Testing a trial state with one node for a quadratic-plus-quartic potential in two dimensions

(a) A particle in two dimensions has H = −∇² + V with V = 2r⁴ + 4r² (ħ²/2m = 1). E₀ < E₁ < … are its levels among radial states. Here ∇²ψ = ψ″ + ψ′/r, with weight r. The state ψ = (r − 2/3)φ with φ = e^(−2r) has as many nodes as the eigenfunction of E₁, and mean energy C. Prove or refute the claim E₁ ≤ C.
(b) E₀ < E₁ < … are its levels with angular momentum ℓ = 1. Writing ψ = re^(iθ)f(r) makes f a radial function in 4 dimensions, with ∇²f = f″ + 3f′/r and weight r³. The state f = (r − 7/8)φ with φ = e^(−3r) has as many nodes as the eigenfunction of E₁, and mean energy C. The rest is as in (a).
(c) E₀ < E₁ < … are its levels with angular momentum ℓ = 2. Writing ψ = r²e^(2iθ)f(r) makes f a radial function in 6 dimensions, with ∇²f = f″ + 5f′/r and weight r⁵. The state f = (r − 13/12)φ with φ = e^(−3r) has as many nodes as the eigenfunction of E₁, and mean energy C. The rest is as in (a).

Bounds are rounded outwards (lower ones down, upper ones up), and C is rounded towards E₁. Gaps and percentages come from the rounded numbers as printed.

(a) The variational principle covers the trial state only if it is orthogonal to the exact lowest state. Here ψ′/φ = 7/3 − 2r. Averaging over the normalized φ², ⟨rⁿ⁺¹⟩/⟨rⁿ⟩ = (n + 2)/4, so ⟨r⟩ = 1/2, ⟨r²⟩ = 3/8, ⟨r³⟩ = 3/8, ⟨r⁴⟩ = 15/32, ⟨r⁵⟩ = 45/64 and ⟨r⁶⟩ = 315/256. Then
  norm = ⟨r² − 4r/3 + 4/9⟩ = 3/8 − 2/3 + 4/9 = 11/72
  kinetic = ⟨4r² − 28r/3 + 49/9⟩ = 3/2 − 14/3 + 49/9 = 41/18
  potential = ⟨2r⁶ − 8r⁵/3 + 44r⁴/9 − 16r³/3 + 16r²/9⟩ = 315/128 − 15/8 + 55/24 − 2 + 2/3 = 593/384
so C = (41/18 + 593/384)/(11/72) = 4403/176 > 25.01.

The harmonic potential V₀ = 9r² has levels eₙ = 3(4n + 2). Since
  V − V₀ + 25/8 = 2r⁴ − 5r² + 25/8 = 2(r² − 5/4)² ≥ 0
min–max gives E₁ ≥ 18 − 25/8 = 119/8.

A second Ritz value is always an upper bound. Take φ = e^(−3r²/2) and the orthogonal χ = (r² − 1/3)φ. Matrix elements are taken as (g, Hh) = ∫(g′h′ + Vgh). Averaging over the normalized φ², ⟨rⁿ⁺²⟩/⟨rⁿ⟩ = (n + 2)/6, so ⟨r²⟩ = 1/3, ⟨r⁴⟩ = 2/9, ⟨r⁶⟩ = 2/9 and ⟨r⁸⟩ = 8/27. Then
  (φ, Hφ) = ⟨2r⁴ + 13r²⟩ = 4/9 + 13/3 = 43/9
  (φ, Hχ) = ⟨2r⁶ + 37r⁴/3 − 31r²/3⟩ = 4/9 + 74/27 − 31/9 = −7/27
  (χ, Hχ) = ⟨2r⁸ + 35r⁶/3 − 184r⁴/9 + 85r²/9⟩ = 16/27 + 70/27 − 368/81 + 85/27 = 145/81
  ‖χ‖² = ⟨r⁴ − 2r²/3 + 1/9⟩ = 2/9 − 2/9 + 1/9 = 1/9
The Ritz values solve (E − 43/9)(E − 145/9) = 49/81, so E₀ ≤ 94/9 − √((17/3)² + 49/81) = 94/9 − 5√106/9 < 4.73 and E₁ ≤ 94/9 + √((17/3)² + 49/81) = 94/9 + 5√106/9 < 16.17. That is less than C, so the claim is true here.

So 14.87 ≤ E₁ ≤ 16.17, a gap of 11% of the spacing E₁ − E₀ (11.4). Numerically (uncertified) E₁ ≈ 16.104. On the same scale the lower bound misses it by 11%, and the upper by 0.58%.

(b) Here f′/φ = 29/8 − 3r. Averaging over the normalized φ², ⟨rⁿ⁺¹⟩/⟨rⁿ⟩ = (n + 4)/6, so ⟨r⟩ = 2/3, ⟨r²⟩ = 5/9, ⟨r³⟩ = 5/9, ⟨r⁴⟩ = 35/54, ⟨r⁵⟩ = 70/81 and ⟨r⁶⟩ = 35/27. Then
  norm = ⟨r² − 7r/4 + 49/64⟩ = 5/9 − 7/6 + 49/64 = 89/576
  kinetic = ⟨9r² − 87r/4 + 841/64⟩ = 5 − 29/2 + 841/64 = 233/64
  potential = ⟨2r⁶ − 7r⁵/2 + 177r⁴/32 − 7r³ + 49r²/16⟩ = 70/27 − 245/81 + 2065/576 − 35/9 + 245/144 = 5005/5184
so C = (233/64 + 5005/5184)/(89/576) = 23878/801 > 29.81.

The harmonic potential V₀ = 9r² has levels eₙ = 3(4n + 4). Since
  V − V₀ + 25/8 = 2r⁴ − 5r² + 25/8 = 2(r² − 5/4)² ≥ 0
min–max gives E₁ ≥ 24 − 25/8 = 167/8.

Take φ = e^(−5r²/3) and the orthogonal χ = (r² − 3/5)φ. Averaging over the normalized φ², ⟨rⁿ⁺²⟩/⟨rⁿ⟩ = 3(n + 4)/20, so ⟨r²⟩ = 3/5, ⟨r⁴⟩ = 27/50, ⟨r⁶⟩ = 81/125 and ⟨r⁸⟩ = 243/250. Then
  (φ, Hφ) = ⟨2r⁴ + 136r²/9⟩ = 27/25 + 136/15 = 761/75
  (φ, Hχ) = ⟨2r⁶ + 626r⁴/45 − 236r²/15⟩ = 162/125 + 939/125 − 236/25 = −79/125
  (χ, Hχ) = ⟨2r⁸ + 572r⁶/45 − 2306r⁴/75 + 436r²/25⟩ = 243/125 + 5148/625 − 10377/625 + 1308/125 = 2526/625
  ‖χ‖² = ⟨r⁴ − 6r²/5 + 9/25⟩ = 27/50 − 18/25 + 9/25 = 9/50
The Ritz values solve (E − 761/75)(E − 1684/75) = 12482/5625, so E₀ ≤ 163/10 − √((923/150)² + 12482/5625) < 9.97 and E₁ ≤ 163/10 + √((923/150)² + 12482/5625) < 22.64. That is less than C, so the claim is true here.

So 20.87 ≤ E₁ ≤ 22.64, a gap of 14% of the spacing E₁ − E₀ (12.5). Numerically (uncertified) E₁ ≈ 22.493. On the same scale the lower bound misses it by 13%, and the upper by 1.2%.

(c) Here f′/φ = 17/4 − 3r. Averaging over the normalized φ², ⟨rⁿ⁺¹⟩/⟨rⁿ⟩ = (n + 6)/6, so ⟨r⟩ = 1, ⟨r²⟩ = 7/6, ⟨r³⟩ = 14/9, ⟨r⁴⟩ = 7/3, ⟨r⁵⟩ = 35/9 and ⟨r⁶⟩ = 385/54. Then
  norm = ⟨r² − 13r/6 + 169/144⟩ = 7/6 − 13/6 + 169/144 = 25/144
  kinetic = ⟨9r² − 51r/2 + 289/16⟩ = 21/2 − 51/2 + 289/16 = 49/16
  potential = ⟨2r⁶ − 13r⁵/3 + 457r⁴/72 − 26r³/3 + 169r²/36⟩ = 385/27 − 455/27 + 3199/216 − 364/27 + 1183/216 = 455/108
so C = (49/16 + 455/108)/(25/144) = 3143/75 > 41.906.

The harmonic potential V₀ = 9r² has levels eₙ = 3(4n + 6). Since
  V − V₀ + 25/8 = 2r⁴ − 5r² + 25/8 = 2(r² − 5/4)² ≥ 0
min–max gives E₁ ≥ 30 − 25/8 = 215/8.

Take φ = r^(1/4) e^(−7r²/4) and the orthogonal χ = (r² − 13/14)φ. Averaging over the normalized φ², ⟨rⁿ⁺²⟩/⟨rⁿ⟩ = (2n + 13)/14, so ⟨1/r²⟩ = 14/9, ⟨r²⟩ = 13/14, ⟨r⁴⟩ = 221/196, ⟨r⁶⟩ = 663/392 and ⟨r⁸⟩ = 16575/5488. Then
  (φ, Hφ) = ⟨2r⁴ + 65r²/4 − 7/4 + 1/(16r²)⟩ = 221/98 + 845/56 − 7/4 + 7/72 = 6920/441
  (φ, Hχ) = ⟨2r⁶ + 403r⁴/28 − 1335r²/56 + 35/16 − 13/(224r²)⟩ = 663/196 + 89063/5488 − 17355/784 + 35/16 − 13/144 = −1321/3087
  (χ, Hχ) = ⟨2r⁸ + 351r⁶/28 − 2166r⁴/49 + 13847r²/392 − 143/56 + 169/(3136r²)⟩ = 16575/2744 + 232713/10976 − 239343/4802 + 180011/5488 − 143/56 + 169/2016 = 167063/21609
  ‖χ‖² = ⟨r⁴ − 13r²/7 + 169/196⟩ = 221/196 − 169/98 + 169/196 = 13/49
The Ritz values solve (E − 6920/441)(E − 12851/441) = 1745041/2528253, so E₀ ≤ 19771/882 − √((659/98)² + 1745041/2528253) < 15.641 and E₁ ≤ 19771/882 + √((659/98)² + 1745041/2528253) < 29.192. That is less than C, so the claim is true here.

So 26.875 ≤ E₁ ≤ 29.192, a gap of 17% of the spacing E₁ − E₀ (13.5). Numerically (uncertified) E₁ ≈ 29.1318. On the same scale the lower bound misses it by 17%, and the upper by 0.45%.